Two charged anyons with statistics parameter 1/3 in a trap, between two solvable couplings

Two anyons in a plane gain the phase exp(iπα), α = 1/3, on exchange, and their wavefunction vanishes at contact. They have H = ½(p₁² + p₂² + r₁² + r₂²) + V in oscillator units, with V = 2/r at distance r. E is the lowest level with relative angular momentum α and an unexcited centre of mass.

Bounds are rounded outwards (lower ones down, upper ones up), and λ's fraction of the way between the solvable couplings is rounded down. Relative errors come from the printed numbers.

Write the state as f(r) times the free r^(1/3) exp(−r²/4). On f, H = 7/3 + K + V, and means ⟨…⟩ have the weight r^(5/3) exp(−r²/2). Here Krᵏ = k rᵏ − k(k + 2/3) rᵏ⁻². With V = λ/r and ε = E − 7/3, f = Σcₖrᵏ needs k(k + 2/3)cₖ = λcₖ₋₁ + (k − 2 − ε)cₖ₋₂, with c₀ = 1.

To end at degree 1 the series needs ε = 1, and then c₁ = (3/5)λ and c₂ = −3/16 + (9/80)λ². The largest zero of c₂, λ² = 5/3, λ ≈ 1.290994, gives the nodeless ground state f ≈ 1 + 0.7746r.

To end at degree 2 the series needs ε = 2, and then c₁ = (3/5)λ, c₂ = −3/8 + (9/80)λ² and c₃ = −(39/440)λ + (9/880)λ³. The largest zero of c₃, λ² = 26/3, λ ≈ 2.943920, gives likewise f ≈ 1 + 1.766r + 0.6000r².

ε(λ) is concave, being a minimum of linear functions, and λ = 2 lies at least 0.42893 of the way from 1.290994 to 2.943920, so ε ≥ 1 + 0.42893 ≥ 1.428. The two exact states, used as trial states, give the tangents 1 + 0.709006 × 0.679900 ≤ 1.483 and 2 − 0.94392 × 0.546113 ≤ 1.485, whose slopes are their means of 1/r. The chord can be rescaled. Give the first problem 0.59 of the relative kinetic energy and 0.498 of the trap, and the second the rest. They use 1.290994(0.59³ × 0.498)^¼ + 2.943920(0.41³ × 0.502)^¼ ≈ 1.9997 of λ, so ε ≥ (7/3)√(0.59 × 0.498) + (10/3)√(0.41 × 0.502) − 4/3 ≥ 1.4437.

At λ = 2 itself, take ε = 1.333, the best from a scan, and stop at degree 2, working with exact coefficients and rounding only for display:
f ≈ 1 + 1.2r + 0.20006r²
(K + V − 1.333)f ≈ 0.0005250r + 0.1334r².
Both are positive, so Barta gives ε ≥ 1.333.
With 2.4 and degree 1:
f ≈ 1 + 1.2r
(K + V − 2.4)f ≈ −1.680r.
Their signs differ everywhere, so the mean energy is lower and ε ≤ 2.4.

⟨Krᵏ⟩ = 0 and ⟨r⟩ = μ = √2 Γ(11/6)/Γ(4/3) ≈ 1.489719 give ⟨r²⟩ = 8/3, ⟨r³⟩ = (11/3)μ and ⟨r⁴⟩ = 112/9. So Barta's unrounded f has ⟨f²⟩ ≈ 12.603, mean 1.333 + 0.124238 and variance 0.002208. The series ends at degree 3 with one change of sign at λ ≈ 1.501, where the second level is therefore at least 3, and it rises with λ, so Temple subtracts 0.002208/(3 − 1.457238).

Against the estimate ε ≈ 1.45607172 from 14 powers:
method | ε | relative error
chord | ≥ 1.428 | 1.9%
rescaled chord | ≥ 1.4437 | 0.85%
series of degree 2 | ≥ 1.333 | 8.5%
Temple | ≥ 1.45580 | 0.019%
better tangent | ≤ 1.483 | 1.8%
series of degree 1 | ≤ 2.4 | 65%
mean of Barta's f | ≤ 1.4573 | 0.084%
Hence 3.78913 ≤ E ≤ 3.7907.